A wire network of eight cells at flux 1/6 per square

· · 1 · ·
· · 2 · ·
· · 3 · ·
4 5 6 7 8

Equal digits mark the unit squares of one cell, and thin wires follow the cells' outlines. With f = 1/6 flux quanta per square, bound the lowest eigenvalue λ of (−i d/ds − a)², where a is the vector potential along a wire and junctions are Kirchhoff. In a superconductor, λ sets the Little–Parks shift of Tc.

Bounds are rounded outwards (lower ones down, upper ones up). Percentages come from the printed bounds.

From the picture's lower left corner, the junctions are at A(2, 3), B(3, 3), C(2, 2), D(3, 2), E(1, 1), F(2, 1), G(3, 1), H(4, 1), I(1, 0), J(2, 0), K(3, 0), L(4, 0). A ring of length P whose flux is δ from an integer costs at least (2πδ/P)². Share out each wire's kinetic energy among rings:

cells enclosed | wires | P | flux | level | share | share×level ≥
1 | AB AB′ | 4 | 1/6 | π²/144 | 1/2 | 0.0342
3 | CD CF DG FG | 4 | 1/6 | π²/144 | 1/2 | 0.0342
4 | EI EI′ | 4 | 1/6 | π²/144 | 1/2 | 0.0342
8 | HL HL′ | 4 | 1/6 | π²/144 | 1/2 | 0.0342
1, 2 | AB′ AC BD CD | 6 | 1/3 | π²/81 | 1/2 | 0.0609
4, 5 | EF EI′ FJ IJ | 6 | 1/3 | π²/81 | 1/2 | 0.0609
7, 8 | GH GK HL′ KL | 6 | 1/3 | π²/81 | 1/2 | 0.0609
2, 3, 6 | AB AC BD CF DG FJ GK JK | 8 | 1/2 | π²/64 | 1/2 | 0.0771
5, 6, 7 | EF EI FG GH HL IJ JK KL | 8 | 1/2 | π²/64 | 1/2 | 0.0771

No wire's shares may exceed 1 in all, and each wire collects share×level from every ring through it. The phase θ is for later.

wire | cells beside it | ℓ | θ = 2πf∫x dy | share used | cost per probability
AB | 1, 2 | 1 | 0 | 1 | 0.0342 + 0.0771 = 0.1113
AB′ | 1 | 3 | −π/3 | 1 | 0.0342 + 0.0609 = 0.0951
AC | 2 | 1 | −2π/3 | 1 | 0.0609 + 0.0771 = 0.1380
BD | 2 | 1 | −π | 1 | 0.0609 + 0.0771 = 0.1380
CD | 2, 3 | 1 | 0 | 1 | 0.0342 + 0.0609 = 0.0951
CF | 3 | 1 | −2π/3 | 1 | 0.0342 + 0.0771 = 0.1113
DG | 3 | 1 | −π | 1 | 0.0342 + 0.0771 = 0.1113
EF | 5 | 1 | 0 | 1 | 0.0609 + 0.0771 = 0.1380
EI | 4, 5 | 1 | −π/3 | 1 | 0.0342 + 0.0771 = 0.1113
EI′ | 4 | 3 | 0 | 1 | 0.0342 + 0.0609 = 0.0951
FG | 3, 6 | 1 | 0 | 1 | 0.0342 + 0.0771 = 0.1113
FJ | 5, 6 | 1 | −2π/3 | 1 | 0.0609 + 0.0771 = 0.1380
GH | 7 | 1 | 0 | 1 | 0.0609 + 0.0771 = 0.1380
GK | 6, 7 | 1 | −π | 1 | 0.0609 + 0.0771 = 0.1380
HL | 7, 8 | 1 | −4π/3 | 1 | 0.0342 + 0.0771 = 0.1113
HL′ | 8 | 3 | −5π/3 | 1 | 0.0342 + 0.0609 = 0.0951
IJ | 5 | 1 | 0 | 1 | 0.0609 + 0.0771 = 0.1380
JK | 6 | 1 | 0 | 1 | 0.0771 + 0.0771 = 0.1542
KL | 7 | 1 | 0 | 1 | 0.0609 + 0.0771 = 0.1380

The cheapest wire bounds the whole, so λ ≥ 0.0951, set by AB′, CD, EI′ and HL′. From above, London's trial state has constant modulus. If its phase winds (0, 0, 0, 0, 0, 0, 0, 0) times around the cells, its loop currents 2πj obey Kirchhoff's equations, with lengths as resistances and winding − flux as the source:

4j₁ − j₂ = −1/6
−j₁ + 4j₂ − j₃ = −1/6
−j₂ + 4j₃ − j₆ = −1/6
4j₄ − j₅ = −1/6
−j₄ + 4j₅ − j₆ = −1/6
−j₃ − j₅ + 4j₆ − j₇ = −1/6
−j₆ + 4j₇ − j₈ = −1/6
−j₇ + 4j₈ = −1/6

Thus j ≈ (−0.06141, −0.07896, −0.08777, −0.06259, −0.08367, −0.10545, −0.08367, −0.06259), and Σj×(right side) ≈ 0.10435. Times 4π², over the total length 25, this gives λ ≤ 0.1648. The windings (0, 0, 0, 0, 0, 1, 0, 0) give the next-lowest value, 0.3255.

Solving on each wire gives an exact count. The levels below k² number Σ⌊kℓ/π⌋ plus the negative pivots of the Hermitian matrix with diagonal Σ cot kℓ and off-diagonals −Σexp(iθ)/sin kℓ.

Here every kℓ is below π, so only the pivots count.

k | pivots, A to L | count
0.4014 | 5.10, 3.05, 4.92, 2.88, 5.10, 5.87, 5.55, 3.92, 2.43, 1.98, 2.60, 0.0023 | 0
0.4015 | 5.09, 3.05, 4.92, 2.88, 5.09, 5.86, 5.55, 3.91, 2.43, 1.97, 2.59, −0.0040 | 1

The count gives 0.161121 ≤ λ ≤ 0.161203. The rings reach 59% of that upper bound, and London's exceeds it by 2.2%.

The three methods at this and other fields:

flux f | rings' bound, best shares | λ | London's bound | windings
1/20 | 0.00943 | 0.0148 to 0.0149 | 0.0149 | (0, 0, 0, 0, 0, 0, 0, 0)
1/10 | 0.0376 | 0.0590 to 0.0591 | 0.0594 | (0, 0, 0, 0, 0, 0, 0, 0)
1/6 | 0.100 | 0.161121 to 0.161203 | 0.165 | (0, 0, 0, 0, 0, 0, 0, 0)
1/5 | 0.122 | 0.221 to 0.222 | 0.238 | (0, 0, 0, 0, 0, 0, 0, 0)
3/10 | 0.152 | 0.364 to 0.365 | 0.429 | (0, 0, 0, 0, 0, 1, 0, 0)
2/5 | 0.199 | 0.470 to 0.471 | 0.557 | (0, 1, 0, 0, 1, 0, 1, 0)
1/2 | 0.308 | 0.481 to 0.482 | 0.560 | (0, 1, 0, 1, 0, 1, 0, 1)